Stability against breakup of charges (−1, +3, +1, −3) of masses (10, 5, 5, 1) in a plane

Four point charges move in a continuous plane, with H = Σ pᵢ²/2mᵢ + Σᵢ<ⱼ qᵢqⱼ/rᵢⱼ and ħ = 1. Particles 1 to 4 have charges −1, +3, +1, −3 and masses 10, 5, 5, 1. E is the bottom of the spectrum, at zero total momentum. Labels such as 12 name groups of particles. Is there a bound state, and by how much?

All bounds are rounded outwards (lower ones down, upper ones up), with T and the required −V rounded up. Percentages come from the printed numbers and, except the first trial function's, are rounded down.

By the HVZ theorem the continuum starts at the lowest breakup into two fragments. A trial energy proves binding only against lower bounds on those. A fragment with no attraction counts as 0, and a pair with attraction −g/r and ν = 1/mᵢ + 1/mⱼ has −2g²/ν. Triples are bounded below by a verified local energy (Barta) or by their pairs. Upper bounds come from Gaussians or from their own breakups. Rounded outwards:
12: g = 3, ν = 0.3, energy −60
13: g = 1, ν = 0.3, energy [−6.667, −6.666]
24: g = 9, ν = 1.2, energy −135
34: g = 3, ν = 1.2, energy −15
123: [−60.098, −60.000], not shown to be below its pair 12
124: [−143.857, −143.229], at least 6.0% below its pair 24
134: [−15.037, −15.000], not shown to be below its pair 34
234: [−135.793, −135.002], at least 0.0014% below its pair 24

The breakups are:
fragments | their charges | energy
124 + 3 | −1, +1 | [−143.857, −143.229]
13 + 24 | 0, 0 | [−141.667, −141.666]
234 + 1 | +1, −1 | [−135.793, −135.002]
12 + 34 | +2, −2 | −75
123 + 4 | +3, −3 | [−60.098, −60.000]
134 + 2 | −3, +3 | [−15.037, −15.000]
14 + 23 | −4, +4 | 0
The lowest is 124 + 3. If the lowest breakup has oppositely charged fragments, their 1/r tail binds them. So it's enough to get below the breakups whose fragments aren't oppositely charged, which lie at or above −141.667 (13 + 24). The fragments 124 + 3 already do, so the system is bound whatever a trial function gives.

A first trial function is exp(−Σ aᵢⱼrᵢⱼ²), with a₁₂ = 1.1, a₁₃ = 17, a₂₄ = 88, a₃₄ = 0.12 and the rest zero. Its kinetic energy is Σaν ≈ (1.1 × 0.3 + 17 × 0.3 + 88 × 1.2 + 0.12 × 1.2) ≈ 111.2. Each ⟨1/r⟩ is √(2π/Ω), where Ω is the pair's resistance in a network of conductances aᵢⱼ: Ω₁₂ = 0.8203, Ω₁₃ = 0.05845, Ω₁₄ = 0.8295, Ω₂₃ = 0.8673, Ω₂₄ = 0.01135, Ω₃₄ = 0.8763. The potential energy is −3 × 2.768 − 10.37 + 3 × 2.752 + 3 × 2.692 − 9 × 23.53 − 3 × 2.678 ≈ −222.1. The total, about −110.9, is 23% short of −143.857.

Sums of such Gaussians, with every aᵢⱼ locally optimized as a random search adds terms, under a growing cap on their widths, give in ball arithmetic the upper bounds U. Margins are relative, and rounded down.
Gaussians | U | margin below −143.857 | below −143.229 (no proof) | seconds
1 | −111.2 | −22.8% | −22.4% | 0.09
3 | −138.4 | −3.80% | −3.38% | 0.3
8 | −141.1 | −1.92% | −1.49% | 0.8
20 | −148.833 | 3.45% | 3.91% | 1.7
60 | −149.756 | 4.10% | 4.55% | 3.6
200 | −149.857 | 4.17% | 4.62% | 14

U first passes −143.857 with 20 Gaussians. The system is bound, by at least 6.00. A separate splitting of H into triples gives E ≥ −156.94, so the binding energy is at most 13.8.

In the last trial state (⟨1/r⟩ is rounded so as to raise the energy, and ⟨r⟩ is uncertified):
pairs | qᵢqⱼ | ⟨1/r⟩ | ⟨r⟩ | ⟨r⟩ of the pair alone
12 | −3 | 28.502 | 0.0827 | 0.0500
13 | −1 | 10.659 | 0.169 | 0.150
14 | +3 | 14.421 | 0.117 | –
23 | +3 | 8.3821 | 0.184 | –
24 | −9 | 27.092 | 0.0760 | 0.0667
34 | −3 | 9.3745 | 0.190 | 0.200
Its potential energy is thus V ≤ −299.70, and its kinetic energy is found to be T ≤ 116.88/m₁ + 195.71/m₂ + 18.351/m₃ + 95.360/m₄. For other masses the same state, best dilated, gives E ≤ −V²/(4T). That proves binding if it's below each breakup whose fragments don't have opposite charges, since a 1/r tail binds any that do. For example:
change | T | E ≤ | those breakups ≥ | verdict
m₁ × 0.8 | 152.79 | −146.96 | −141.16 (13 + 24) | bound
m₁ × 1.25 | 147.53 | −152.20 | −142.15 (13 + 24) | bound
m₂ × 0.8 | 159.65 | −140.65 | −136.27 (13 + 24) | bound
m₂ × 1.25 | 142.04 | −158.08 | −146.33 (13 + 24) | bound
m₃ × 0.8 | 150.78 | −148.92 | −140.72 (13 + 24) | bound
m₃ × 1.25 | 149.13 | −150.57 | −142.70 (13 + 24) | bound
m₄ × 0.8 | 173.71 | −129.26 | −118.40 (13 + 24) | bound
m₄ × 1.25 | 130.79 | −171.68 | −168.67 (13 + 24) | bound
At the original masses it's enough that −V ≥ 293.67 > √(4 × 149.87 × 143.857). The repulsions add up to at most 68.41 and can only raise thresholds, so they could all be 8.8% stronger.